Lowest energy at 1 flux quantum per cell in a rectangular lattice with plane group p2mm

A spinless charge in the infinite plane has H = (−i∇ − A)² + V, with

V = 0.1 C₁ + 0.05 C₂
C₁ = cos y
C₂ = cos x cos y

The coordinates are the phases bᵢ·r of the cell's reciprocal basis, so ∇² = ∂x² + 0.75∂y², with energies in units of ħ²b₁²/2m. Reciprocal vectors G = (h, j) have integer entries, and |G|² = h² + 0.75j². Lengths are in units of 1/b₁. The field B = curl A is uniform, and B times the cell's area is 2π × 1. Bound the bottom E₀ of the spectrum.

Bounds are rounded outwards (lower ones down, upper ones up) unless marked ≈, and the factors exp(−X/2) and √(1 − exp(−X)) below are rounded up. Percentages come from the printed numbers.

The cell's area is 4π²/√0.75, so B ≈ 0.13783222, and without V the Landau levels are (2n + 1)B. Term by term, V ≥ v = −(0.1×1 + 0.05×1) = −0.15. Hence E₀ ≥ B + v ≥ −0.0122. By the diamagnetic inequality, E₀ is also at least its value with no field, which plane waves put above −0.0070. To mix the two, let K = (−i∇ − A)² ≥ B and write H = 0.8K + (0.2K + V). The bracket is at least the bottom of −0.2∇² + V, which plane waves put above −0.0312. So E₀ ≥ 0.8B − 0.0312 ≥ 0.0790, better than either.

Let P project on the lowest Landau level. It turns a wave exp(iG·r) into exp(−X/2) times a unitary, with X = |G|²/2B. These are the waves of V and V²:

wave | G² | sum of coefficients' sizes ≤ | X | exp(−X/2) ≤
C₁ | 0.75 | 1 | 2.72 | 0.257
C₂ | 1.75 | 1 | 6.35 | 0.042
C₃ = cos x | 1 | 1 | 3.628 | 0.164
C₄ = cos 2y | 3 | 1 | 10.9 | 0.005
C₅ = cos 2x | 4 | 1 | 14.5 | 0.001
C₆ = cos x cos 2y | 4 | 1 | 14.5 | 0.001
C₇ = cos 2x cos 2y | 7 | 1 | 25.4 | 0.001

So ‖PVP‖ ≤ 0.1×0.257 + 0.05×0.042 = 0.0278. Each wave leaks out of the level with amplitude √(1 − exp(−X)), so the squared coupling to higher levels is at most (0.1×0.967 + 0.05×1)² ≤ 0.02153. It's also at most ‖PV²P‖, and
V² = 0.005625 + 0.005 C₃ + 0.005625 C₄ + 0.000625 C₅ + 0.005 C₆ + 0.000625 C₇
makes that at most 0.005625 + 0.005×0.164 + 0.005625×0.005 + 0.000625×0.001 + 0.005×0.001 + 0.000625×0.001 ≤ 0.00648. The two blocks of H are at least B − 0.0278 ≥ 0.11003 and 3B + v ≥ 0.26349. The 2×2 matrix with that diagonal and squared coupling 0.00648 gives E₀ ≥ 0.0755, which is no improvement. From above, the level's Gaussian state damps each wave by exp(−X). Centred at (0, 1)π, where C₁ ≈ −1.00 and C₂ ≈ −1.00, it gives E₀ ≤ 0.1312.

The unitaries for (1, 0) and (0, 1) commute up to exp(±2πi × 1), so they reduce to plain phases exp(iθ₁) and exp(iθ₂). Now let P keep N levels. At each θ, Ritz's method gives an upper bound. Any E < (2N + 1)B + v is a lower one if no eigenvalue falls below it on subtracting [PV²P − (PVP)²]/[(2N + 1)B + v − E] (Schur). The best state's energy is stationary in θ, so a grid of half-spacing δ misses it by at most ½Σ|V(G)|(|h| + |j|)²δ² ≈ 0.150δ², an allowance that the lower bounds include.

N | (2N + 1)B + v | E₀ ≥ | E₀ ≤ | width/(B − E₀) | allowance for θ | time
1 | 0.26 | 0.0812 | 0.1101 | 88% | 0.00051 | 0.3 s
2 | 0.54 | 0.1007 | 0.1101 | 29% | 5.6×10⁻⁵ | 1.1 s
4 | 1.09 | 0.1041 | 0.1062 | 6.4% | 5.6×10⁻⁵ | 0.6 s
8 | 2.19 | 0.10494 | 0.10524 | 0.91% | 6.3×10⁻⁶ | 0.8 s
32 | 8.81 | 0.1049695 | 0.1049759 | 0.019% | 6.3×10⁻⁶ | 1.4 s

So 0.1049695 ≤ E₀ ≤ 0.1049759, and the lattice lowers the energy by between 0.0328563 and 0.0328628. The lowest level's upper bound alone finds 84% of the proved 0.0328563. At other fields:

flux quanta | B | E₀ | B − E₀
0 | 0 | [−0.0070, −0.0069] | [0.0069, 0.0070]
1 | 0.13783222 | [0.1049695, 0.1049759] | [0.0328563, 0.0328628]
2 | 0.27566 | [0.2221, 0.2223] | [0.0533, 0.0536]